Four polarized electrons on a sphere around a monopole

Four polarized electrons move on a continuous sphere of radius R = 1.5 bohr, pierced evenly by six flux quanta (all Landau levels, no Zeeman term). In units of R and ħ²/mR², and with kinetic momenta π, H = Σ½πᵢ² + ΣV over six pairs, with V = 1.5/r along the chord r. E is the lowest level with L = 6.

Bounds are rounded outwards (lower ones down, upper ones up). Gaps come from the printed numbers.

Shells l = 3, 4, 5, 6, … have energies 1.5, 5.5, 10.5, 16.5, … This symmetry first occurs in the configuration (3)⁴, and has 1, 4, 9, 4, 7, 19, 5, … multiplets at kinetic energies 6, 10, 14, 15, 18, 19, 21, … So r ≤ 2 gives E ≥ 6 + 6 × 0.75 = 10.5.

In Legendre polynomials 1/r = ΣPₖ and r = 4/3 − (4/5)P₁ − (4/21)P₂ − (4/45)P₃ − (4/77)P₄ − … By exchange symmetry and angular momentum J, that state and the first of some other symmetries have these numbers of pairs.
pair | J | ⟨1/r⟩ = ⟨P₀⟩ + ⟨P₁⟩ + … | ⟨r⟩ | L = 6 | L = 4 | L = 3 | L = 2
(3)², antisymmetric | 1 | 1 − 11/16 + 5/16 − 1/12 + 1/132 + … = 315/572 | 119/65 | 3/7 | 17/14 | 9/14 | 12/7
(3)², antisymmetric | 3 | 1 − 3/8 − 5/72 + 1/12 − 1/132 + … = 1615/2574 | 1.6397 | 5/3 | 5/3 | 3 | 5/3
(3)², antisymmetric | 5 | 1 + 3/16 − 25/144 − 1/12 − 17/1452 + … ≈ 0.91833 | 1.2244 | 82/21 | 131/42 | 33/14 | 55/21
For L = 6, first order is 6 + 1.5 × (0.2360 + 1.0457 + 3.5859), so E ≤ 13.302. Bazley's V ≥ Π(ΠV⁻¹Π)⁻¹Π, with Π projecting on this configuration, puts 1/⟨r⟩ for ⟨1/r⟩, giving 6 + 1.5 × (0.2341 + 1.0164 + 3.1891) ≈ 12.659, but the untouched levels start at 10, so only that much is proved.

Projecting V + c on all products under a kinetic cut leaves the others above cut − 6c. For example 1/(V + 3.8) ≈ 0.196 − 0.0389P₁ − 0.0262P₂ − 0.0189P₃ − … Against Rayleigh–Ritz there, relative to the Coulomb shift 7.13:
cut | multiplets | c | lower | upper | gap | time
14 | 5 | 0.1 | 12.935 | 13.174 | 3.4% | 20 ms
19 | 25 | 0.9 | 13.065 | 13.148 | 1.2% | 60 ms
23 | 51 | 1.6 | 13.096 | 13.138 | 0.59% | 0.12 s
29 | 143 | 2.6 | 13.111 | 13.134 | 0.32% | 0.32 s
36 | 297 | 3.8 | 13.118 | 13.133 | 0.21% | 1.3 s
At the last cut c = 0 would give 13.104. Altogether 13.118 ≤ E ≤ 13.133. In the trial state's main configurations, the projected (and trial) state has weight 0.970 (0.969) in (3)⁴, 0.027 (0.027) in (3)³(4) and 0.002 (0.003) in (3)²(4)², and its pairs average P₁ ≈ −0.083 (−0.083), P₂ ≈ −0.111 (−0.111) and P₃ ≈ −0.032 (−0.032).

The same method encloses those other symmetries' lowest levels.
symmetry | first in | first order | lowest level | against E
L = 4 | (3)⁴ | 6 + 1.5 × (0.6687 + 1.0457 + 2.8643) ≈ 12.868 | [12.733, 12.753] | 0.365 to 0.400 below
L = 3 | (3)⁴ | 6 + 1.5 × (0.3540 + 1.8823 + 2.1646) ≈ 12.601 | [12.499, 12.515] | 0.603 to 0.634 below
L = 2 | (3)⁴ | 6 + 1.5 × (0.9441 + 1.0457 + 2.4052) ≈ 12.593 | [12.513, 12.532] | 0.586 to 0.620 below